Inner projections for two particles on a 3-sphere, with Rydberg-dressed repulsion

Two spin-½ fermions on the surface of a 3-sphere in ℝ⁴ have H = −½(∇₁² + ∇₂²) + V, with V = 10/(1 + r⁶) along the chord r, for unit radius. E is the lowest level of symmetry ¹Fᵉ, whose states are functions of r times (ζ₁z₂ − ζ₂z₁)(ζ₁² − ζ₂²), with ζ = x + iy.

Bounds are rounded outwards (lower ones down, upper ones up). Gaps come from the printed numbers.

Write the state as f(r) times the free state with orbital momenta 1 and 3. On f, H = 9 + K + V, and means ⟨…⟩ have the weight r⁶(4 − r²)^(5/2) on [0, 2]. Here Krᵏ = ¼k(k + 12) rᵏ − k(k + 5) rᵏ⁻², so Kr² = −14 + 7r² and Kr³ = −24r + (45/4)r³. Its levels are 0, 7, 16, … ⟨Krᵏ⟩ = 0 and ⟨r⟩ = μ = (65536/15015)/π ≈ 1.389328 give ⟨r²⟩ = 2, ⟨r³⟩ = (32/15)μ, ⟨r⁴⟩ = 9/2, ⟨r⁵⟩ = (256/51)μ, ⟨r⁶⟩ = 11, ⟨r⁷⟩ = (4096/323)μ, ⟨r⁸⟩ = 143/5, ⟨r⁹⟩ = (32768/969)μ, ⟨r¹⁰⟩ = 78, ⟨r¹¹⟩ = (2097152/22287)μ and ⟨r¹²⟩ = 221.

Schwarz's inequality gives V ≥ |g⟩⟨g|/⟨g²/V⟩ for any g. Choosing g = (K − ε)f makes this weaker repulsion solvable: it lifts as many of K's levels above ε as the quadratic form G = ⟨fg⟩ + ⟨g²/V⟩ has negative directions. Try f = 1, with Kf = 0 and 1/V = (1 + r⁶)/10:
⟨(1 + r⁶)f²⟩ = ⟨1 + r⁶⟩ = 1 + 11 = 12.
So G = (6/5)ε² − ε, negative from 0 to 0.833. Hence E − 9 ≥ 0.833.

At ε = 1.519, one level must be lifted:
f = 1 + 2.29r² − 0.621r³
g = −33.579 + 14.904r + 12.55149r² − 6.042951r³
⟨fg⟩ ≈ −18.40028
⟨g²/V⟩ ≈ 18.39887.
G ≈ −0.00141 < 0, so E − 9 ≥ 1.519. Bazley's projection on 1, 2, 4, 8 and 16 of K's eigenfunctions gives 0.833, 1.397, 1.5213, 1.524866 and 1.524914102.

Building f from the first n of 1, r², r³, …, with Rayleigh–Ritz in the same, encloses E − 9. Gaps are relative to V's shift of this level, about 1.52.
n | lower | upper | gap | time
2 | 1.39 | 1.54 | 9.9% | 10 ms
3 | 1.5190 | 1.5257 | 0.44% | 10 ms
4 | 1.5192 | 1.5254 | 0.41% | 20 ms
6 | 1.52452 | 1.52494 | 0.028% | 30 ms
8 | 1.524885 | 1.524916 | 0.0020% | 40 ms
12 | 1.52491377 | 1.52491412 | 2.3×10⁻⁵% | 80 ms
16 | 1.524914101 | 1.524914112 | 7.2×10⁻⁷% | 0.14 s
So, with Bazley's lower bound, 10.524914102 ≤ E ≤ 10.524914112.